The magnetization curve of the spin-(½, 2, ½) Heisenberg three-leg triangular strip

Each cell n ∈ ℤ has spins aₙ, bₙ and cₙ of lengths ½, 2 and ½ (ħ = 1), and

H = H₀ − h Sᶻ_total, with H₀ = Σₙ [aₙ·aₙ₊₁ + bₙ·bₙ₊₁ + cₙ·cₙ₊₁ + 0.5 (aₙ·bₙ + bₙ·cₙ + bₙ·aₙ₊₁ + cₙ·bₙ₊₁)].

Bound M, the ground state's Sᶻ per cell, for h ≥ 0.

Bounds on energies, M and h are rounded outwards (lower ones down, upper ones up). Widths come from the printed bounds.

Let e(h) be the ground-state energy per cell. At h = 6, the translates of

K = a₁·a₂ + b₁·b₂ + c₁·c₂ + 0.5 a₂·b₂ + 0.5 b₁·c₁ + 0.5 b₁·a₂ + 0.5 c₁·b₂ − 3 aᶻ₁ − 3 aᶻ₂ − 3 bᶻ₁ − 3 bᶻ₂ − 3 cᶻ₁ − 3 cᶻ₂

add up to H. The lowest sectors of K begin at −11.5 for total Sᶻ = 2 (48 states), −13 for 3 (32), −13.5 for 4 (17), −13 for 5 (6) and −11.5 for 6 (1). So e(6) ≥ −13.5.

Below, L ≤ e comes in the same way from clusters of up to eight spins, with optimized weights. These are separate certificates, which are not printed, and L(6) = −13.152 improves on the bound from K. A matrix-product state with ⟨H₀⟩ ≤ ε and magnetization m (both rounded safely) gives e ≤ U = ε − hm, rounded up. Reversing all spins shows that M ≥ 0 for h > 0. A ground state at h is a trial state at h′, so (h′ − h)M ≤ U(h) − L(h′), and the best h′ on each side gives the last column. A cluster certificate proves M = 3 for h > 9.001.

h | ε | m | U | L | proved M
0 | −5.6665 | 0 | −5.6665 | −6.287 | within ±0.62
0.75 | −5.5644 | 0.2676 | −5.7651 | −6.377 | 0 to 0.86
1.5 | −5.2041 | 0.5847 | −6.0811 | −6.646 | 0 to 1.24
2.25 | −4.0434 | 1.1718 | −6.6799 | −7.053 | 0.20 to 1.58
3 | −3.486 | 1.3885 | −7.6515 | −7.935 | 0.79 to 1.77
3.75 | −2.8692 | 1.5712 | −8.7612 | −9.049 | 1.13 to 1.93
4.5 | −2.1057 | 1.7563 | −10.009 | −10.292 | 1.38 to 2.10
5.25 | −1.1926 | 1.9435 | −11.3959 | −11.652 | 1.56 to 2.28
6 | −0.1276 | 2.1328 | −12.9244 | −13.152 | 1.75 to 2.42
6.75 | 1.0945 | 2.3245 | −14.5958 | −14.802 | 1.96 to 2.61
7.5 | 2.4821 | 2.5192 | −16.4119 | −16.552 | 2.17 to 2.73
8.25 | 4.0618 | 2.7198 | −18.3765 | −18.50001 | 2.43 to 2.84
9 | 6.50001 | 3 | −20.49999 | −20.50001 | 2.66 to 3
9.75 | 6.5 | 3 | −22.75 | −22.75 | 3

The trial magnetization rises at every step of this grid until it saturates.

At h = 4.5, the rows 3 and 6 give (−7.935 + 10.009)/1.5 ≤ M ≤ (−10.009 + 13.152)/1.5. That interval depends on the cluster (a run of sites in the order a₁, b₁, c₁, a₂, …) as follows.

best of up to three clusters of each length, by the sum of both L | L(3) | L(6) | M(4.5) | width, as a part of saturation | time
a₁…c₂ | −8.50001 | −13.5 | 1.00 to 2.33 | 44% | 0.08 s
b₁…b₃ | −7.935 | −13.152 | 1.38 to 2.10 | 24% | 0.5 s

The rounded table can't prove an exactly flat plateau, but it limits how wide one can be. A state of magnetization M has ⟨H₀⟩ ≥ L + hM for every row of the first table. To be a ground state it must lie at or below every trial energy, which is possible only between the fields listed here for chosen values of M.

M | ⟨H₀⟩ ≥ | lowest h | highest h
0 | −6.287 | 0 | (−5.2041 + 6.287)/0.5847 ≤ 1.86
1 | −4.803 | (−4.803 + 5.5644)/(1 − 0.2676) ≥ 1.03 | (−2.8692 + 4.803)/(1.5712 − 1) ≤ 3.39
2 | −1.152 | (−1.152 + 2.8692)/(2 − 1.5712) ≥ 4.00 | (1.0945 + 1.152)/(2.3245 − 2) ≤ 6.93